Proving Temple's hypothesis for ¹A′, ³A′ and ³A″ in LiH₂³⁺ (triangle with sides R and 3R/2 at 120°, R = 1.25 bohr)

Two electrons move in the continuum around fixed nuclei: H(1) is a distance R from Li and H(2) is 3R/2 from it, at an angle of 120°, where R = 1.25. In atomic units Ĥ = h₁ + h₂ + 1/r₁₂, with h = −∇²/2 − 1/r_H(1) − 3/r_Li − 1/r_H(2). Energies omit the nuclear repulsion, 3/1.25 + 3/1.875 + 1/2.724 ≈ 4.367. The point group is Cs, with H(1) at (1.23, 0, 0), Li at (0.03, −0.33, 0) and H(2) at (−1.31, 0.99, 0). In each of the sectors ¹A′ (totally symmetric), ³A′ and ³A″ (transforming like z), the levels are E₀ ≤ E₁ ≤ …, with each multiplet counted once. How much repulsion must a bound on E₁ keep for Temple's inequality to bound E₀?

Bounds are rounded outwards (lower ones and ρ down, upper ones up). Gaps and widths come from the printed numbers, and the gaps are rounded up.

For a normalized ψ of K symmetrized correlated Gaussians, λ = ⟨Ĥ⟩ is an upper bound and r = (Ĥ − λ)ψ is the residual. If λ < ρ ≤ E₁, then (Ĥ − E₀)(Ĥ − ρ) ≥ 0, which gives Temple's E₀ ≥ λ − ‖r‖²/(ρ − λ). Even with half its kinetic energy, h is certified to stay above −11. So with T the electrons' kinetic energy and any s > 0, Ĥ + c ≥ (T + s)/2 for c = 22 + s/2. Dividing the product by Ĥ + c discounts the residual's short wavelengths, and gives the weighted bound E₀ ≥ λ − μ(ρ + c)/(ρ − λ) for a certified μ ≥ 2⟨r|(T + s)⁻¹|r⟩. Both norms are rounded up far enough to cover the rounding of λ.

The states of h below −0.59 are counted by the eigenvalues above 1 of its Birman–Schwinger kernel. Expanding that in 1950 Sturmians, with a bound on the rest, shows that eigenvalue number 31 is at most 0.957, so there are only 30: 20×a′ + 10×a″. Gaussian orbitals |i⟩ approximate those, and 10×a′ + 4×a″ more, marked °, allow for correlation. Bounds on their residuals prove h ≥ Σ eᵢ|i⟩⟨i| − 0.59(1 − P), where P projects on all 44. These are the main ones used below, with their radius about the centre of charge, their mean inverse distance from each kind of centre (which shows where they sit) and their e:

orbital | √⟨r²⟩ | ⟨1/r_H(1)⟩ | ⟨1/r_Li⟩ | ⟨1/r_H(2)⟩ | e
1a′ | 0.658 | 0.82 | 2.99 | 0.53 | −5.847
2a′ | 1.46 | 1.39 | 0.92 | 0.44 | −2.677
3a′ | 1.56 | 0.52 | 0.81 | 1.05 | −2.512
1a″ | 1.54 | 0.63 | 0.86 | 0.48 | −2.182
4a′ | 1.9 | 0.56 | 0.85 | 0.45 | −2.043
5a′ | 2.2 | 0.50 | 0.60 | 0.78 | −1.528
2a″ | 2.5 | 0.46 | 0.48 | 0.49 | −1.310
7a′ | 2.7 | 0.48 | 0.51 | 0.39 | −1.252
3a″ | 2.6 | 0.45 | 0.48 | 0.38 | −1.228
8a′ | 3.1 | 0.48 | 0.45 | 0.35 | −1.212
9a′ | 3.0 | 0.39 | 0.46 | 0.39 | −1.191
4a″ | 3.3 | 0.36 | 0.44 | 0.31 | −1.103
7a″ | 4.7 | 0.27 | 0.28 | 0.28 | −0.744
12a″° | 2.6 | 0.65 | 0.82 | 0.49 | −0.192
26a′° | 2.7 | 0.70 | 0.96 | 0.45 | −0.137

Without repulsion a configuration has its bare energy, the sum of its e. A state with an electron outside P is only known to lie above −5.847 − 0.59 = −6.437, a ceiling on every bound from these orbitals. Bazley's projection restores part of the repulsion: by Cauchy–Schwarz, 1/r₁₂ is at least the operator that is (Q r₁₂ Q)⁻¹ on a set Q of configurations and 0 elsewhere, so that replacement lowers every level. A bound is set either by an eigenvalue of the matrix inside Q or by something left outside. Q starts from the lowest two configurations. Each later step adds the lowest one outside if that holds the bound down, and otherwise the one that gains most at that step. The first few give a certificate: with their bare energies D on a diagonal and a rounded matrix M ≥ Q r₁₂ Q, completing squares in D + M⁻¹ − x leaves as many negative ones as there are eigenvalues below x. That is done with the exact M⁻¹ and shown rounded, without terms under 0.0005, and rounding M and x can leave it a little below the table's row for the same configurations. The conclusions use each table's last row, and not these short certificates. Each table also shows how far below λ the two bounds on E₀ fall with that ρ, rounded up.

¹A′ has 30·31/2 (a′⊗a′) + 14·15/2 (a″⊗a″) = 570 configurations. With K = 256 (55 s), λ = −9.97238610, ‖r‖² = 0.293, s = 5, c = 24.5 and μ = 1.27×10⁻⁶.

added to Q | its bare energy | ρ set by | ρ | ρ − λ | Temple gap | weighted gap
nothing |  | 1a′ 2a′ | −8.524 | 1.44838610 | 0.203 | 0.00001401
(1a′)² | −5.847 − 5.847 = −11.694 | 1a′ 2a′ | −8.524 | 1.44838610 | 0.203 | 0.00001401
1a′ 2a′ | −5.847 − 2.677 = −8.524 | 1a′ 3a′ | −8.359 | 1.61338610 | 0.182 | 0.00001271
1a′ 3a′ | −5.847 − 2.512 = −8.359 | 1a′ 4a′ | −7.890 | 2.08238610 | 0.141 | 0.00001014
1a′ 4a′ | −5.847 − 2.043 = −7.890 | Q's matrix | −7.797 | 2.17538610 | 0.135 | 0.00000976
1a′ 8a′ | −5.847 − 1.212 = −7.059 | Q's matrix | −7.780 | 2.19238610 | 0.134 | 0.00000969
1a′ 26a′° | −5.847 − 0.137 = −5.984 | Q's matrix | −7.774 | 2.19838610 | 0.134 | 0.00000967
all 570 |  | Q's matrix | −7.713 | 2.25938610 | 0.130 | 0.00000944

Dropping the repulsion already gives ρ > λ. For the first three, with x = −7.797:

rows of M | rows of M⁻¹, to four decimals | diagonal of D + M⁻¹ − x
0.732  −0.111  −0.140 | 1.4060  0.1130  0.1192 | −2.4910
−0.111  1.390  −0.008 | 0.1130  0.7285  0.0130 | 0.0015
−0.140  −0.008  1.659 | 0.1192  0.0130  0.6129 | 0.0509

The quadratic form is about −2.491(v₁ − 0.045v₂ − 0.048v₃)² + 0.0566(v₃ + 0.326v₂)² + 0.0006v₂². Outside Q nothing is below 1a′ 4a′ at −7.890, so E₁ ≥ −7.89.

³A′ has 30·29/2 (a′⊗a′) + 14·13/2 (a″⊗a″) = 526 configurations. With K = 256 (50 s), λ = −7.78453, ‖r‖² = 0.398, s = 5, c = 24.5 and μ = 1.71×10⁻⁵.

added to Q | its bare energy | ρ set by | ρ | ρ − λ | Temple gap | weighted gap
nothing |  | 1a′ 3a′ | −8.359 | −0.57447 | no bound | no bound
1a′ 2a′ | −5.847 − 2.677 = −8.524 | 1a′ 4a′ | −7.890 | −0.10547 | no bound | no bound
1a′ 3a′ | −5.847 − 2.512 = −8.359 | Q's matrix | −7.864 | −0.07947 | no bound | no bound
1a′ 4a′ | −5.847 − 2.043 = −7.890 | Q's matrix | −7.783 | 0.00153 | 261 | 0.18684
1a′ 9a′ | −5.847 − 1.191 = −7.038 | Q's matrix | −7.777 | 0.00753 | 52.9 | 0.03798
1a′ 7a′ | −5.847 − 1.252 = −7.099 | Q's matrix | −7.773 | 0.01153 | 34.6 | 0.02481
1a′ 5a′ | −5.847 − 1.528 = −7.375 | Q's matrix | −7.770 | 0.01453 | 27.4 | 0.01969
all 526 |  | Q's matrix | −7.731 | 0.05353 | 7.44 | 0.00536

In this order it takes three configurations to lift ρ above λ. For the first four, with x = −7.778:

rows of M | rows of M⁻¹, to four decimals | diagonal of D + M⁻¹ − x
1.516  −0.012  −0.027  −0.103 | 0.6615  0.0090  0.0098  0.0239 | −0.0845
−0.012  1.735  −0.130  −0.265 | 0.0090  0.5876  0.0418  0.0525 | 0.0066
−0.027  −0.130  1.711  0.096 | 0.0098  0.0418  0.5886  −0.0153 | 0.4766
−0.103  −0.265  0.096  2.905 | 0.0239  0.0525  −0.0153  0.3504 | 1.0904

The quadratic form is about 1.090(v₄ + 0.022v₁ + 0.048v₂ − 0.014v₃)² + 0.476(v₃ + 0.021v₁ + 0.089v₂)² − 0.0852(v₁ − 0.081v₂)² + 0.0008v₂². Outside Q nothing is below 1a′ 5a′ at −7.375, so E₁ ≥ −7.778, against the table's −7.777.

³A″ has 30·14 (a′⊗a″) = 420 configurations. With K = 256 (95 s), λ = −7.317497, ‖r‖² = 0.465, s = 5, c = 24.5 and μ = 1.25×10⁻⁵.

added to Q | its bare energy | ρ set by | ρ | ρ − λ | Temple gap | weighted gap
nothing |  | 1a′ 2a″ | −7.157 | 0.160497 | 2.90 | 0.001351
1a′ 1a″ | −5.847 − 2.182 = −8.029 | 1a′ 2a″ | −7.157 | 0.160497 | 2.90 | 0.001351
1a′ 2a″ | −5.847 − 1.310 = −7.157 | 1a′ 3a″ | −7.075 | 0.242497 | 1.92 | 0.000899
1a′ 3a″ | −5.847 − 1.228 = −7.075 | 1a′ 4a″ | −6.950 | 0.367497 | 1.27 | 0.000597
1a′ 4a″ | −5.847 − 1.103 = −6.950 | Q's matrix | −6.746 | 0.571497 | 0.814 | 0.000389
1a′ 7a″ | −5.847 − 0.744 = −6.591 | Q's matrix | −6.739 | 0.578497 | 0.804 | 0.000384
1a′ 12a″° | −5.847 − 0.192 = −6.039 | Q's matrix | −6.732 | 0.585497 | 0.795 | 0.000380
all 420 |  | Q's matrix | −6.723 | 0.594497 | 0.783 | 0.000374

Dropping the repulsion already gives ρ > λ. For the first three, with x = −6.747:

rows of M | rows of M⁻¹, to four decimals | diagonal of D + M⁻¹ − x
1.568  −0.089  −0.176 | 0.6440  0.0226  0.0443 | −0.6380
−0.089  2.439  0.047 | 0.0226  0.4109  −0.0060 | 0.0009
−0.176  0.047  2.536 | 0.0443  −0.0060  0.3975 | 0.0695

The quadratic form is about −0.638(v₁ − 0.035v₂ − 0.069v₃)² + 0.0726(v₃ − 0.062v₂)² + 0.0015v₂². Outside Q nothing is below 1a′ 4a″ at −6.950, so E₁ ≥ −6.95.

Below, E₀ is enclosed by λ and the smallest gap. Separate Ritz calculations bound E₁ from above. The width of E₀'s enclosure is given relative to the ionization energy (the ion's ground energy, from a separate trial function, less this level's upper bound: −5.843 + 9.972 = 4.129 for ¹A′, −5.843 + 7.784 = 1.941 for ³A′, −5.843 + 7.317 = 1.474 for ³A″).

sector | leading configurations of E₀ → E₁ (uncertified) | E₀ | width | E₁ | E₁ − E₀
¹A′ | (1a′)² (96%) → 1a′ 2a′ (56%) | [−9.97239554, −9.97238610] | 0.00023% | [−7.713, −7.686] | [2.259, 2.287]
³A′ | 1a′ 2a′ (97%) → 1a′ 3a′ (95%) | [−7.78989, −7.78453] | 0.28% | [−7.731, −7.720] | [0.053, 0.070]
³A″ | 1a′ 1a″ (95%) → 1a′ 2a″ (93%) | [−7.317871, −7.317497] | 0.025% | [−6.723, −6.709] | [0.594, 0.609]

The second Ritz value of ψ's Gaussians, −7.679 in ¹A′, −7.713 in ³A′ and −6.697 in ³A″, is above E₁ and would be a false ρ. The lowest triplet is ³A′, as the same methods give ³A″ ≥ −7.317871.